A wire network of seven cells at flux 1/6 per square

1 · · ·
2 3 4 5
6 4 4 7
6 4 4 ·

Equal digits mark the unit squares of one cell, and thin wires follow the cells' outlines. With f = 1/6 flux quanta per square, bound the lowest eigenvalue λ of (−i d/ds − a)², where a is the vector potential along a wire and junctions are Kirchhoff. In a superconductor, λ sets the Little–Parks shift of Tc.

Bounds are rounded outwards (lower ones down, upper ones up). Percentages come from the printed bounds.

From the picture's lower left corner, the junctions are at A(0, 3), B(1, 3), C(2, 3), D(3, 3), E(0, 2), F(1, 2), G(3, 2), H(4, 2), I(3, 1), J(1, 0). A ring of length P whose flux is δ from an integer costs at least (2πδ/P)². Share out each wire's kinetic energy among rings:

cells enclosed | wires | P | flux | level | share | share×level ≥
1 | AB AB′ | 4 | 1/6 | π²/144 | 1/5 | 0.0137
3 | BC BF CF | 4 | 1/6 | π²/144 | 1/10 | 0.0068
5 | DG DH GH | 4 | 1/6 | π²/144 | 2/5 | 0.0274
6 | EF EJ FJ | 6 | 1/3 | π²/81 | 1/10 | 0.0121
7 | GH GI HI | 4 | 1/6 | π²/144 | 2/5 | 0.0274
1, 2 | AB′ AE BF EF | 6 | 1/3 | π²/81 | 1/10 | 0.0121
2, 6 | AB AE BF EJ FJ | 8 | 1/2 | π²/64 | 1/5 | 0.0308
1, 2, 3 | AB′ AE BC CF EF | 8 | 1/2 | π²/64 | 1/5 | 0.0308
2, 3, 4, 6 | AB AE BC CD DG EJ GI IJ | 12 | 3/2 | π²/144 | 2/5 | 0.0274
3, 4, 5, 7 | BC BF CD DH FJ HI IJ | 12 | 4/3 | π²/324 | 1/5 | 0.0060
4, 5, 6, 7 | CD CF DH EF EJ HI IJ | 14 | 3/2 | π²/196 | 3/10 | 0.0151
2, 3, 4, 5, 7 | AB AE BC CD DH EF FJ HI IJ | 14 | 3/2 | π²/196 | 1/10 | 0.0050

No wire's shares may exceed 1 in all, and each wire collects share×level from every ring through it. The phase θ is for later.

wire | cells beside it | ℓ | θ = 2πf∫x dy | share used | cost per probability
AB | 1, 2 | 1 | 0 | 9/10 | 0.0137 + 0.0308 + 0.0274 + 0.0050 = 0.0769
AB′ | 1 | 3 | −π/3 | 1/2 | 0.0137 + 0.0121 + 0.0308 = 0.0566
AE | 2 | 1 | 0 | 1 | 0.0121 + 0.0308 + 0.0308 + 0.0274 + 0.0050 = 0.1061
BC | 3 | 1 | 0 | 1 | 0.0068 + 0.0308 + 0.0274 + 0.0060 + 0.0050 = 0.0760
BF | 2, 3 | 1 | −π/3 | 3/5 | 0.0068 + 0.0121 + 0.0308 + 0.0060 = 0.0557
CD | 4 | 1 | 0 | 1 | 0.0274 + 0.0060 + 0.0151 + 0.0050 = 0.0535
CF | 3, 4 | 2 | −2π/3 | 3/5 | 0.0068 + 0.0308 + 0.0151 = 0.0527
DG | 4, 5 | 1 | −π | 4/5 | 0.0274 + 0.0274 = 0.0548
DH | 5 | 2 | −4π/3 | 1 | 0.0274 + 0.0060 + 0.0151 + 0.0050 = 0.0535
EF | 2, 6 | 1 | 0 | 4/5 | 0.0121 + 0.0121 + 0.0308 + 0.0151 + 0.0050 = 0.0751
EJ | 6 | 3 | 0 | 1 | 0.0121 + 0.0308 + 0.0274 + 0.0151 = 0.0854
FJ | 4, 6 | 2 | −2π/3 | 3/5 | 0.0121 + 0.0308 + 0.0060 + 0.0050 = 0.0539
GH | 5, 7 | 1 | 0 | 4/5 | 0.0274 + 0.0274 = 0.0548
GI | 4, 7 | 1 | −π | 4/5 | 0.0274 + 0.0274 = 0.0548
HI | 7 | 2 | −4π/3 | 1 | 0.0274 + 0.0060 + 0.0151 + 0.0050 = 0.0535
IJ | 4 | 3 | −π | 1 | 0.0274 + 0.0060 + 0.0151 + 0.0050 = 0.0535

The cheapest wire bounds the whole, so λ ≥ 0.0527, set by CF. From above, London's trial state has constant modulus. If its phase winds (0, 0, 0, 1, 0, 0, 0) times around the cells, its loop currents 2πj obey Kirchhoff's equations, with lengths as resistances and winding − flux as the source:

4j₁ − j₂ = −1/6
−j₁ + 4j₂ − j₃ − j₆ = −1/6
−j₂ + 4j₃ − 2j₄ = −1/6
−2j₃ + 10j₄ − j₅ − 2j₆ − j₇ = 1 − 5/6
−j₄ + 4j₅ − j₇ = −1/6
−j₂ − 2j₄ + 6j₆ = −1/3
−j₄ − j₅ + 4j₇ = −1/6

Thus j ≈ (−0.06639, −0.09888, −0.08082, −0.02886, −0.06518, −0.08166, −0.06518), and Σj×(right side) ≈ 0.08515. Times 4π², over the total length 26, this gives λ ≤ 0.1293. The windings (0, 0, 0, 1, 0, 1, 0) give the next-lowest value, 0.1757.

Solving on each wire gives an exact count. The levels below k² number Σ⌊kℓ/π⌋ plus the negative pivots of the Hermitian matrix with diagonal Σ cot kℓ and off-diagonals −Σexp(iθ)/sin kℓ.

Here every kℓ is below π, so only the pivots count.

k | pivots, A to J | count
0.3317 | 6.46, 7.11, 5.76, 5.45, 4.40, 3.03, 6.76, 2.90, 1.03, 0.0039 | 0
0.3318 | 6.45, 7.11, 5.76, 5.45, 4.39, 3.03, 6.76, 2.89, 1.03, −0.00098 | 1

The count gives 0.110024 ≤ λ ≤ 0.110092. The rings reach 48% of that upper bound, and London's exceeds it by 17%.

The three methods at this and other fields:

flux f | rings' bound, best shares | λ | London's bound | windings
1/12 | 0.0290 | 0.0574 to 0.0575 | 0.0614 | (0, 0, 0, 1, 0, 0, 0)
1/6 | 0.0547 | 0.110024 to 0.110092 | 0.130 | (0, 0, 0, 1, 0, 0, 0)
1/4 | 0.0807 | 0.193 to 0.194 | 0.254 | (0, 0, 0, 1, 0, 1, 0)
1/3 | 0.0392 | 0.191 to 0.192 | 0.316 | (0, 0, 0, 2, 0, 1, 0)
5/12 | 0.0407 | 0.167 to 0.168 | 0.373 | (0, 1, 0, 2, 0, 1, 1)
1/2 | 0.0846 | 0.160 to 0.161 | 0.390 | (0, 1, 0, 3, 0, 1, 1)